Extinction rate of a population with one-way infection, gap filling and death by crowding

Each site of an infinite chain is empty (0) or holds a particle (1). Strings of adjacent sites change as follows:
1 → 0 at rate 1
10 → 11 at rate 0.5
101 → 111 at rate 2
111 → 101 at rate 0.5
Bound the gap α above the empty state: the supremum of the rates at which the mean particle number decays exponentially from every finite start.

Bounds are rounded outwards (lower ones down, upper ones up). The percentage width comes from the printed bounds.

Let [w] count the occurrences of a pattern w, with * for any site, and let a prime denote the expected rate of change. Empty sites can be eliminated, as in [10] = [1] − [11]. Then
[1]′ = −0.5[1] − 0.5[11] + 2[1*1] − 2.5[111]
[11]′ = 0.5[1] − 2.5[11] + 4.5[1*1] − 5.5[111]
[1*1]′ = 0.5[11] − 2[1*1] − 0.5[111] + 0.5[1**1] + 2[1*11] + 1.5[11*1] − 5[1111]
[111]′ = 0.5[11] + 2.5[1*1] − 6.5[111] + 2.5[1*11] + 2[11*1] − 5.5[1111]

Lower bounds. These equations need not close. It is enough to find a combination F, at least a multiple of the particle number, with F′ ≤ −γF in every finite configuration; then α ≥ γ.
- F = [1] has F′ = −0.5[1] − 0.5[11] + 2[1*1] − 2.5[111]. On the configurations 1, 11, 101, 111, 1001, 1011, 1101, 1111, −F′/F is 0.50, 0.75, −0.50, 1.00, 0.50, 0, 0, 1.13. In general −F′ + 1.5F = 2.5[11] + 2[001] + 0.5[111] ≥ 0, which does not show decay.
- F = 5[1] − 2[11] = 3[1] + 2[01] has F′ = −3.5[1] + 2.5[11] + [1*1] − 1.5[111]. On the configurations 1, 11, 101, 111, 1001, 1011, 1101, 1111, −F′/F is 0.70, 0.56, 0.60, 0.55, 0.70, 0.54, 0.54, 0.54. In general −F′ − 0.43F = 0.03[1] + [001] + 0.32[010] + 0.18[111] ≥ 0, so α ≥ 0.43.
- F = 20[1] − 6[11] + 3[1*1] − 3[111] = 14[1] + 6[01] + 3[101] has F′ = −13[1] + 5[11] − 0.5[1*1] + [111] + 1.5[1**1] − 1.5[1*11] − 1.5[11*1] + 1.5[1111]. On the configurations 1, 11, 101, 111, 1001, 1011, 1101, 1111, −F′/F is 0.65, 0.62, 0.62, 0.59, 0.61, 0.61, 0.61, 0.58. In general −F′ − 0.53F = 0.08[1] + 0.82[01] + 0.5[011] + 0.41[101] + 1.5[0001] ≥ 0, so α ≥ 0.53.

Upper bounds. Ending the process once its particles span more than 3 sites only speeds the decay. The shapes 1, 11, 101, 111 then have the generator G = [[−1.5,0.5,0,0], [2,−2.5,0,0.5], [2,0,−5,2.5], [0,2,1.5,−4]]. The vector f = (9, 14, 12, 14) has −Gf = (6.5, 10, 7, 10) ≤ 0.723f, so α ≤ 0.723. Widths 2, 4, 6, 9, 12 with f optimized give 0.882, 0.660, 0.6318, 0.62787, 0.62772 (the last in 4 s).

An F with F′ ≥ −γF likewise gives α ≤ γ. Linear programs over the patterns up to each length, verified in integers, give:
length | α ≥ | α ≤ | seconds
1 | fails (≈ −1.5) | 1.50 | 0.2
2 | 0.458 | 0.678 | 0.2
3 | 0.566 | 0.6306 | 0.2
4 | 0.602 | 0.62807 | 0.3
5 | 0.6185 | 0.62776 | 0.4
6 | 0.6246 | 0.62772 | 1
8 | 0.62736 | 0.62771 | 18

So 0.62736 ≤ α ≤ 0.62771, a width of 0.056% of the upper bound. Of the lengths tried, 2 is the first to prove exponential extinction.